A Peierls distortion of the spinless t–V model on the three-leg ladder at n = 1/2

Spinless fermions move on an infinite one-dimensional lattice with sites A, B, C, D, E and F in each cell. Each cell's bonds, with the far end's cell offset in brackets, are of three types:
  α (legs): A–D, C–F, D–A(1), F–C(1), with t = 1, V = 6
  β (legs): B–E, E–B(1), with t = 1, V = 6
  γ (rungs): A–B, B–C, D–E, E–F, with t = 0.5, V = 3
Coordination numbers are 3 for A, C, D and F, and 4 for B and E.

  H = Σ_bonds [−t T_ij + V q_i q_j],

with T_ij = c†_i c_j + h.c. and q_i = n_i − ½. There are n = 1/2 fermions per site, or 3 per cell, and e is the ground-state energy per site. A static distortion multiplies t by 1 + u on B–E, and by 1 − u on E–B(1), at an elastic cost Ku² per site, with |u| ≤ 1. For which K does the minimum of Φ = e(u) + Ku² provably lie at u ≠ 0, and where?

Bounds on e, Φ and |u| are rounded outwards (lower ones down, upper ones up), and the limits on K down. Gaps come from the printed numbers.

Lower bounds come from Anderson's argument. In a symmetry-averaged state equivalent terms have equal means, so one cell of H has the same mean as any cluster operator h with the same total coefficient for each type of term. That mean is at least the lowest level of h over all particle numbers. The equivalent sites are A ~ C ~ D ~ F and B ~ E. At u ≠ 0 only the symmetries that keep the distortion count, so some types split. The coefficients are optimized on the sites A0 B0 D0 E0 A1 B1, and then on A0 B0 C0 D0 E0 F0 A1 B1 C1 D1 E1 F1 A2, in 5 s a point. Sites are named by position, so B1 is site B of cell 1. Upper bounds are from matrix-product states of bond dimension up to 56. The gap between the two is given relative to the energy 2.1118 that the undistorted trial state gains over uncorrelated sites, filled at random. These have energy 0.

At u = 0, with sites numbered from 1 as listed, the coefficients on six sites round to
  h = −4(T_13 + T_35)/2 − 2(T_24 + T_46)/2 − 0.74(T_12 + T_56)/2 − 1.26 T_34 + 24(q_1 q_3 + q_3 q_5)/2 + 12(q_2 q_4 + q_4 q_6)/2 − 11.45(q_1 q_2 + q_5 q_6)/2 + 23.45 q_3 q_4.
With 0, 1, 2, … fermions the lowest levels are about 12.00, −12.35, −12.918, −12.917, −12.918, −12.35, 12.00. The proved minimum gives e ≥ −12.9176/6 ≥ −2.1530. A separate certificate, not shown, has less rounded coefficients, and its own minimum over all particle numbers gives −2.1528.

At u = 0.5, the coefficients on six sites round to
  h = −2 T_13 − 1.5 T_24 − 2 T_35 − 0.5 T_46 − 0.54 T_12 − 1.27 T_34 − 0.19 T_56 + 12 q_1 q_3 + 6 q_2 q_4 + 12 q_3 q_5 + 6 q_4 q_6 − 5.09 q_1 q_2 + 22.69 q_3 q_4 − 5.6 q_5 q_6.
The levels are about 12.00, −11.98, −12.956, −12.957, −12.956, −11.98, 12.00. The proved minimum gives e ≥ −12.9566/6 ≥ −2.1595.

The table's other lower bounds, including all those on 13 sites, come from separate certificates that are not shown. Unless stated otherwise, what follows uses the better lower bound in each row.
u | lower bound, 6 sites | lower bound, 13 sites | upper bound | gap
0 | −2.1528 | −2.1139 | −2.1118 | 0.099%
0.1 | −2.1531 | −2.1145 | – | –
0.2 | −2.1539 | −2.1153 | −2.1129 | 0.11%
0.3 | −2.1552 | −2.1167 | −2.1143 | 0.11%
0.4 | −2.1571 | −2.1187 | −2.1163 | 0.11%
0.5 | −2.1595 | −2.1213 | −2.1189 | 0.11%
0.6 | −2.1625 | −2.1245 | −2.1221 | 0.11%
0.8 | −2.1700 | −2.1323 | −2.1300 | 0.11%
1 | −2.1798 | −2.1426 | – | –

The lattice distorts if some trial state has Φ below the lower bound at u = 0:
  u = 0.2: −2.1129 is too high
  u = 0.3: (−2.1139 + 2.1143)/0.3² proves it for K < 0.004
  u = 0.4: (−2.1139 + 2.1163)/0.4² proves it for K < 0.015
  u = 0.5: (−2.1139 + 2.1189)/0.5² proves it for K < 0.020
  u = 0.6: (−2.1139 + 2.1221)/0.6² proves it for K < 0.022
  u = 0.8: (−2.1139 + 2.1300)/0.8² proves it for K < 0.025
So u ≠ 0 for every K < 0.025. The bound from six sites would prove nothing. If the trial energy at u = 0 were exact, the limit would be 0.028.

A symmetry reverses u, and e is concave in u since H is linear in it. So between grid points e lies above the chords of the lower bounds. At K = 0.02 the best trial state has Φ ≤ −2.1300 + 0.02 × 0.8² ≤ −2.1172.
range of u | slope of the chord | Φ is at least | verdict
0 to 0.1 | −0.006 | −2.1143 | excluded
0.1 to 0.2 | −0.008 | −2.1145 | excluded
0.2 to 0.3 | −0.014 | −2.1149 | excluded
0.3 to 0.4 | −0.02 | −2.1155 | excluded
0.4 to 0.5 | −0.026 | −2.1163 | excluded
0.5 to 0.6 | −0.032 | −2.1173 | possible
0.6 to 0.8 | −0.039 | −2.1195 | possible
0.8 to 1 | −0.0515 | −2.1226 | possible
Solving for the crossings, and rounding outwards, leaves 0.58 ≤ |u| ≤ 1.

At K = 0.014, u = 0.8 gives Φ ≤ −2.1210, which leaves 0.67 ≤ |u| ≤ 1. At K = 0.04, u = 0 gives Φ ≤ −2.1118, which leaves |u| ≤ 0.46. At K = 0.1, u = 0 gives Φ ≤ −2.1118, which leaves |u| ≤ 0.19.